22 free fermions in a floor plan of twelve rectangles

· A B C ·
D E F G ·
H I J K L

The lettered columns are 3, 1, 3, 2 and 1 wide, and the rows, from the top, 2, 1 and 2 high. Spinless fermions fill the lowest 22 levels λₙ of the continuum −∇² in their union, which has hard walls. Bound each level and the total energy. How evenly do they spread?

Bounds are rounded outwards (lower ones down, upper ones up). Gaps and percentages come from the printed bounds.

With area 41, the Li–Yau bound on the sum is 2π×22²/41 ≥ 74.17. Cutting the region into rectangles, and freeing each side that isn't entirely wall, lowers every level. A rectangle's levels are π² times the sum of (half-waves/length)² along x and y:

piece | size | hard on | levels/π²
ABCEFGIJK | 6×5 | bottom, top | 0 + (1/5)² = 1/25; (1/6)² + (1/5)² = 61/900; (1/3)² + (1/5)² = 34/225; 0 + (2/5)² = 4/25; (1/6)² + (2/5)² = 169/900; (1/3)² + (2/5)² = 61/225; (1/2)² + (1/5)² = 29/100; 0 + (3/5)² = 9/25; (1/6)² + (3/5)² = 349/900; (1/2)² + (2/5)² = 41/100; (1/3)² + (3/5)² = 106/225; (2/3)² + (1/5)² = 109/225; (2/3)² + (2/5)² = 136/225; (1/2)² + (3/5)² = 61/100; 0 + (4/5)² = 16/25; (1/6)² + (4/5)² = 601/900; (5/6)² + (1/5)² = 661/900; too high: (1/3)² + (4/5)² = 169/225
DH | 3×3 | left, bottom, top | (1/6)² + (1/3)² = 5/36; (1/2)² + (1/3)² = 13/36; (1/6)² + (2/3)² = 17/36; (1/2)² + (2/3)² = 25/36; too high: (5/6)² + (1/3)² = 29/36
L | 1×2 | right, bottom, top | (1/2)² + (1/2)² = 1/2; too high: (1/2)² + 1 = 5/4

Hard partitions raise every level:

piece | size | levels/π²
ABCEFGIJK | 6×5 | (1/6)² + (1/5)² = 61/900; (1/3)² + (1/5)² = 34/225; (1/6)² + (2/5)² = 169/900; (1/3)² + (2/5)² = 61/225; (1/2)² + (1/5)² = 29/100; (1/6)² + (3/5)² = 349/900; (1/2)² + (2/5)² = 41/100; (1/3)² + (3/5)² = 106/225; (2/3)² + (1/5)² = 109/225; (2/3)² + (2/5)² = 136/225; (1/2)² + (3/5)² = 61/100; (1/6)² + (4/5)² = 601/900; (5/6)² + (1/5)² = 661/900; (1/3)² + (4/5)² = 169/225; (2/3)² + (3/5)² = 181/225; (5/6)² + (2/5)² = 769/900; (1/2)² + (4/5)² = 89/100; (1/6)² + 1 = 37/36; too high: 1 + (1/5)² = 26/25
DH | 3×3 | (1/3)² + (1/3)² = 2/9; (1/3)² + (2/3)² = 5/9; (2/3)² + (1/3)² = 5/9; (2/3)² + (2/3)² = 8/9; too high: (1/3)² + 1 = 10/9
L | 1×2 | too high: 1 + (1/2)² = 5/4

Crouzeix–Raviart levels μₙ on triangles of diameter at most h give 1/λₙ ≤ 1/μₙ + (0.1893h)² (Liu). This proves λ₂₄ ≥ 9.68, which lets the Lehmann–Goerisch method turn 23 piecewise polynomial Ritz functions into lower bounds. Level by level, there are four lower bounds and two upper ones:

n | ≥ cut | ≥ enclosing 10×5 box | ≥ Liu | ≥ Lehmann | ≤ Ritz | ≤ partitioned
1 | 0.394 | 0.493 | 0.620 | 0.62168 | 0.62169 | 0.669
2 | 0.668 | 0.789 | 1.202 | 1.20852 | 1.20853 | 1.492
3 | 1.370 | 1.283 | 1.667 | 1.67427 | 1.67428 | 1.854
4 | 1.491 | 1.677 | 1.872 | 1.87931 | 1.87932 | 2.194
5 | 1.579 | 1.973 | 2.492 | 2.50911 | 2.50912 | 2.676
6 | 1.853 | 1.973 | 2.549 | 2.56542 | 2.56543 | 2.863
7 | 2.675 | 2.467 | 3.492 | 3.51781 | 3.51782 | 3.828
8 | 2.862 | 2.862 | 3.631 | 3.66336 | 3.66338 | 4.047
9 | 3.553 | 3.158 | 3.825 | 3.85469 | 3.85470 | 4.650
10 | 3.564 | 3.651 | 4.312 | 4.35580 | 4.35582 | 4.782
11 | 3.827 | 3.947 | 4.721 | 4.76673 | 4.76675 | 5.484
12 | 4.046 | 3.947 | 5.004 | 5.05672 | 5.05674 | 5.484
13 | 4.649 | 4.046 | 5.210 | 5.26433 | 5.26437 | 5.966
14 | 4.660 | 4.441 | 5.715 | 5.78585 | 5.78587 | 6.021
15 | 4.781 | 5.132 | 6.148 | 6.22608 | 6.22619 | 6.591
16 | 4.934 | 5.132 | 6.479 | 6.55701 | 6.55703 | 7.249
17 | 5.965 | 5.230 | 6.833 | 6.92896 | 6.92904 | 7.414
18 | 6.020 | 6.020 | 7.021 | 7.12307 | 7.12332 | 7.940
19 | 6.316 | 6.415 | 7.293 | 7.40123 | 7.40132 | 8.434
20 | 6.590 | 6.415 | 7.830 | 7.95269 | 7.95350 | 8.773
21 | 6.853 | 6.711 | 8.096 | 8.23578 | 8.23622 | 8.784
22 | 7.248 | 6.711 | 8.464 | 8.61477 | 8.61525 | 10.144

Below, bracketing sums the cut and partitioned columns, and the finer Liu row and the last row sum theirs. The other rows are separate runs. Rows with a polynomial degree use Lehmann–Goerisch and Ritz, on meshes that are plain or graded towards the re-entrant corners. Liu's totals are compared with the last upper bound.

method | size | total ≥ | total ≤ | gap/upper | time
bracketing | 3 and 3 pieces | 85 | 118 | 28% | –
Liu, h = 0.79 | 598 edges | 88.98 | – | 16% | 60 ms
Liu, h = 0.20 | 9880 edges | 104.4 | – | 1.3% | 2.2 s
degree 2 | 183 functions | no bound, as Ritz value 23 is 10.12 | 110.3 | – | 20 ms
degree 3 | 430 functions | 103.8 | 106.2 | 2.3% | 60 ms
degree 3, graded | 634 functions | 104.2 | 106.1 | 1.8% | 80 ms
degree 5, graded | 2396 functions | 105.7631 | 105.7657 | 0.0025% | 0.2 s

A uniform gas would have 0.537 particles per unit area. The trial determinant has these densities, uncertified and rounded one by one:

   · 0.39 0.59 0.49    ·
0.40 0.67 0.70 0.59    ·
0.50 0.58 0.59 0.57 0.27